21 + 7 + 1 unequal charges on the sphere S³ with the inverse-cube repulsion 1/r³

29 classical particles lie on the unit sphere in ℝ⁴: 21 of kind A with charge q = 1, 7 of kind B with charge q = 2 and 1 of kind C with charge q = 6. A pair at chord distance r has the energy qq′ times 1/r³. Enclose the lowest total energy E₀.

Bounds are rounded outwards (lower ones down, upper ones up). Unless stated otherwise, gaps come from the printed bounds.

With t = x·y = 1 − r²/2, two unit charges have f(t) = 1/(2 − 2t)^(3/2). The zonal polynomials of S³ are P₁ = t, P₂ = (4t² − 1)/3, P₃ = 2t³ − t, P₄ = (16t⁴ − 12t² + 1)/5, … By the addition theorem, Σ_ij z_i z_j P_k(t_ij) ≥ 0 for any weights z.

First take z = q. Then any h = Σ c_k P_k ≤ f with c₁, c₂, … ≥ 0 gives E₀ ≥ [1681c₀ − 85h(1)]/2, as Σq = 41 and Σq² = 85. That is the Delsarte–Yudin problem for M = 1681/85 ≈ 19.776 equal particles. If their low multipoles vanished, a particle's partners would have Σ t^j = M⟨t^j⟩ − 1, with the uniform average ⟨t^j⟩, that is −1, 3.9441, −1, 1.4721, −1, … The best h of degree m touches f at the nodes t of their Gauss or Radau rule, with weights w, and proves 42.5 Σ w f. The table uses the unrounded t and w.
m | t (w) | f(t) | lower bound
1 | −0.053 (18.78) | 0.3271 | 261
2 | −1 (3.53), 0.166 (15.25) | 0.1250, 0.4639 | 319.3
3 | −0.559 (8.4), 0.356 (10.38) | 0.1816, 0.6845 | 366.7
4 | −1 (0.98), −0.411 (8.86), 0.405 (8.94) | 0.1250, 0.2108, 0.7705 | 377.3

A single h touches f at the same t for all pairs, whatever their charges. Instead give pairs of the kinds a and b their own h_ab = c_ab + Σ G_k[a, b] P_k ≤ f. If the matrices G_k are positive semidefinite, each multipole term T_k = ½ Σ_ij q_i q_j G_k[a_i, a_j] P_k(t_ij) is nonnegative, and E is a constant plus Σ_pairs qq′(f − h_ab) + Σ T_k. A certificate of degree 3, checked in interval arithmetic, is
h_AA = 0.5936 + 1.129 P₁ + 0.985 P₂ + 0.647 P₃
h_AB = 0.5848 + 1.038 P₁ + 0.855 P₂ + 0.503 P₃
h_AC = 0.5332 + 0.798 P₁ + 0.563 P₂ + 0.224 P₃
h_BB = 0.5704 + 0.956 P₁ + 0.743 P₂ + 0.394 P₃
h_BC = 0.5139 + 0.735 P₁ + 0.489 P₂ + 0.174 P₃
The lone C has no pair of its own, and G_k[C, C] = 0.566, 0.322, 0.078. The G_k pass an exact positivity test, with determinants 1.7×10⁻⁶, 7.8×10⁻⁸, 8.4×10⁻⁷. The constant is qq′c_ab for each pair, less ½q² Σ_k G_k[a, a] for each particle:
E₀ ≥ 210 × 0.5936 + 294 × 0.5848 + 126 × 0.5332 + 84 × 0.5704 + 84 × 0.5139 − 10.5 × 2.761 − 14 × 2.093 − 18 × 0.966 = 379.1711.

Semidefinite programs give the best certificates. The middle columns are the dual optimum's nearest shell with at least 0.05 partners, as t (partners), and are uncertified.
degree | A around A | A around B | A around C | B around B | B around C | lower bound | seconds
1 | −0.004 (20) | −0.028 (21) | −0.122 (21) | −0.054 (6) | −0.15 (7) | 262 | 0.09
2 | 0.239 (15.35) | 0.201 (17.31) | 0.061 (20.32) | 0.162 (5.2) | 0.014 (4.25) | 323.6 | 0.1
3 | 0.466 (10.81) | 0.408 (9.71) | 0.202 (16.58) | 0.344 (4.81) | 0.124 (2.42) | 379.3 | 0.1
4 | 0.55 (8.54) | 0.475 (7.33) | 0.231 (17.44) | 0.392 (4.77) | 0.135 (1.37) | 398.4 | 0.2
6 | 0.601 (5.8) | 0.514 (7.82) | 0.329 (14.75) | 0.408 (3.56) | −0.444 (6.42) | 409.44 | 0.3
10 | 0.601 (5.51) | 0.515 (8.35) | 0.334 (14.48) | 0.414 (3.01) | −0.417 (6.75) | 409.68 | 0.5
18 | 0.601 (5.51) | 0.515 (8.35) | 0.334 (14.48) | 0.414 (3.01) | −0.417 (6.75) | 409.68 | 1.0

The best of 800 numerical descents has its nearest pairs in these ranges (up to four in a row).
pairs | t (partners) | energy of all such pairs
A around A | 0.65 to 0.49 (5.81), 0.34 (0.1), 0.28 to −0.17 (7.05), −0.23 to −0.35 (1.52) | 124.89
A around B | 0.57 to 0.52 (6.86), 0.45 to 0.44 (1.14), 0.11 (0.14), 0.03 to −0.24 (7.43) | 168.32
A around C | 0.37 to 0.33 (9), 0.06 (2), −0.22 (2), −0.29 to −0.38 (6) | 54.21
B around B | 0.43 (1.14), 0.35 to 0.32 (1.14), 0.12 (0.57), −0.21 (1.14) | 36.40
B around C | 0.29 (1), 0.22 (2), −0.58 (4) | 28.05
So 409.68 ≤ E₀ ≤ 411.87. Relative to the upper bound, the gap is 8.4% with a single h of degree 4, and with matrices 36% at degree 1, 21% at 2, 7.9% at 3, 3.3% at 4, 0.59% at 6, 0.53% at 10 and 0.53% at 18.

From unrounded values, the last gap comes from f − h on AA pairs (20%), T₆ (15%), f − h on AB pairs (15%), f − h on BB pairs (12%) and other terms, each no larger (38% in all). In the degree-18 certificate, the top eigenvectors of G₁, G₂, …, times the charges, weight a C 3.76, 2.7, 1.58, 0.43, −0.72, −1.88 times as much as an A, against the charge ratio 6.